Bounds on the magnetization of the Hubbard model on a chain with four-rings and six sites per cell at n = 5/6

Spin-½ electrons move on an infinite one-dimensional lattice with sites A, B, C, D, E and F in each cell. Each cell's bonds, with the far end's cell offset in brackets, are of four types:
  α: A–B, C–E
  β: B–D, B–F, C–D, C–F
  γ: B–C(1)
  δ: D–F(1), F–D(1)
Coordination numbers are 1 for A and E, and 4 for B, C, D and F.

  H = −Σ_bonds t T_ij + Σ_sites U d_i,

with T_ij = Σ_σ (c†_iσ c_jσ + h.c.), n_i = n_i↑ + n_i↓ and d_i = n_i↑ n_i↓. Here t = 1 and U = 8. There are n = 5/6 electrons per site, or 5 per cell. Let m be twice the total Sᶻ per site, and e(m) the lowest energy per site at that m. How large can m be in a ground state, with and without a field term −b m?

Bounds are rounded outwards (lower ones down, upper ones up), the lines' intercepts down and trial values Φ up. Percentages come from the printed numbers, and the percentage of saturation is rounded up.

Lower bounds come from Anderson's argument. In a symmetry-averaged state equivalent terms have equal means, so one cell of H − μ Σ n_i − 2bSᶻ has the same mean as any cluster operator h with the same total coefficient for each type of term. That mean is at least the lowest level of h over all particle numbers, or the sum of these if several clusters share h. The equivalent sites are A ~ E, B ~ C and D ~ F. The coefficients are optimized on the sites B0 D0 C1 F1 (I) and A0 B0 D0 F0 (II), and then on A0 B0 D0 F0 C1 D1 E1 F1, in 5 s a point. Sites are named by position, so B1 is site B of cell 1. Upper bounds are from matrix-product states of bond dimension up to 56. The gap between the two is given relative to the energy 0.675 that the lowest trial state gains over uncorrelated sites, filled at random so as to minimize just the on-site terms. These have energy 0.

At m = 1/6, with sites numbered from 1 as listed, the coefficients on four sites, at μ = 1.27 and b = 0.09, round to
  h on I = −2.79(T_12 + T_34)/2 − T_13 − 2 T_24 + 7.94(d_1 + d_3)/2 + 14.42(d_2 + d_4)/2 − 1.52(n_1 + n_3)/2 − 2.23(n_2 + n_4)/2 + 0.14(Sᶻ_1 + Sᶻ_3)/2 − 0.34(Sᶻ_2 + Sᶻ_4)/2.
  h on II = −2 T_12 − 1.21(T_23 + T_24)/2 + 16 d_1 + 8.06 d_2 + 1.58(d_3 + d_4)/2 − 2.54 n_1 − 1.02 n_2 − 0.31(n_3 + n_4)/2 − 0.36 Sᶻ_1 − 0.5 Sᶻ_2 − 0.02(Sᶻ_3 + Sᶻ_4)/2.
With 0, 1, 2, … electrons the lowest levels are about 0.00, −4.04, −6.911, −6.945, −6.941, −3.88, −0.49, 6.24, 14.86 on I; 0.00, −4.18, −5.40, −5.523, −5.517, −4.91, −3.95, 3.68, 17.90 on II. The proved minima give e ≥ [−6.9454 − 5.5228 + 1.27 × 5 + 0.09]/6 ≥ −1.005. A separate certificate, not shown, has less rounded coefficients, and its own minima over all particle numbers give −1.004.

At m = 13/18, the coefficients on four sites, at μ = 1.29 and b = 0.88, round to
  h on I = −2.83(T_12 + T_34)/2 − T_13 − 2 T_24 + 10.53(d_1 + d_3)/2 + 13.31(d_2 + d_4)/2 − 1.23(n_1 + n_3)/2 − 2.05(n_2 + n_4)/2 − 1.82(Sᶻ_1 + Sᶻ_3)/2 − 2.81(Sᶻ_2 + Sᶻ_4)/2.
  h on II = −2 T_12 − 1.17(T_23 + T_24)/2 + 16 d_1 + 5.47 d_2 + 2.69(d_3 + d_4)/2 − 2.58 n_1 − 1.35 n_2 − 0.53(n_3 + n_4)/2 − 3.52 Sᶻ_1 − 1.7 Sᶻ_2 − 0.71(Sᶻ_3 + Sᶻ_4)/2.
The levels are about 0.00, −4.54, −6.74, −7.124, −7.123, −2.87, 1.76, 8.26, 17.28 on I; 0.00, −5.57, −7.05, −7.488, −7.491, −6.41, −5.10, −0.32, 15.24 on II. The proved minima give e ≥ [−7.1243 − 7.4907 + 1.29 × 5 + 0.88 × 13/3]/6 ≥ −0.726. A separate certificate with less rounded coefficients gives −0.725.

The table's other lower bounds, including all those on 8 sites, come from separate certificates that are not shown. Unless stated otherwise, what follows uses the better lower bound in each row. Full polarization is m = 5/6. Each certificate holds at every m, as a line of slope b below e(m).
m | lower bound, 4 sites | lower bound, 8 sites | upper bound | gap | the better bound's line
0 | −1.011 | −0.876 | −0.675 | 30% | −0.876
1/6 | −1.004 | −0.873 | −0.673 | 30% | −0.881 + 0.043m
1/3 | −0.980 | −0.845 | −0.652 | 29% | −0.916 + 0.211m
1/2 | −0.908 | −0.800 | −0.621 | 27% | −0.988 + 0.375m
2/3 | −0.771 | −0.688 | −0.557 | 19% | −1.343 + 0.982m
13/18 | −0.725 | −0.634 | −0.529 | 16% | −1.344 + 0.982m
5/6 | −0.612 | −0.520 | −0.435 | 13% | –
At full polarization any large enough b will do, so no line is listed.

Without a field, no line may lie above a trial energy at the ground state's m. Here the state with m = 0 reaches −0.675, so m ≤ (−0.675 + 1.343)/0.982 ≤ 0.69. That is 83% of saturation at most. By convexity and spin reversal e(0) is the minimum, so full polarization costs at least −0.520 + 0.675 = 0.155 and at most −0.435 + 0.876 = 0.441 per site. To beat the state with m = 1/2, saturation needs b ≥ (−0.520 + 0.621)/(1/3) ≥ 0.303.

In a field, m minimizes e − bm. A line a + sm and a trial value Φ of e − bm then require a + (s − b)m ≤ Φ.
  At b = 0.2 the state with m = 1/2 reaches −0.721, so m ≤ (−0.721 + 1.343)/(0.982 − 0.2) ≤ 0.80.
  At b = 0.6 the state with m = 13/18 reaches −0.962, so m ≥ (−0.962 + 0.881)/(0.043 − 0.6) ≥ 0.14.
  At b = 0.8 the state with m = 13/18 reaches −1.106, so m ≥ (−1.106 + 0.916)/(0.211 − 0.8) ≥ 0.32.
  At b = 0.4 the table's lines give no useful limit on m.

Convexity also brackets the field that holds a given m between chords (lower limits under 0.01 are left out):
  m = 1/6: b ≤ (−0.529 + 0.873)/(5/9) ≤ 0.62
  m = 1/3: b ≤ (−0.529 + 0.845)/(7/18) ≤ 0.82
  m = 1/2: b ≤ (−0.435 + 0.800)/(1/3) ≤ 1.10
  m = 2/3: b ≤ (−0.435 + 0.688)/(1/6) ≤ 1.52
  m = 13/18: b ≥ (−0.634 + 0.673)/(5/9) ≥ 0.07 and b ≤ (−0.435 + 0.634)/(1/9) ≤ 1.80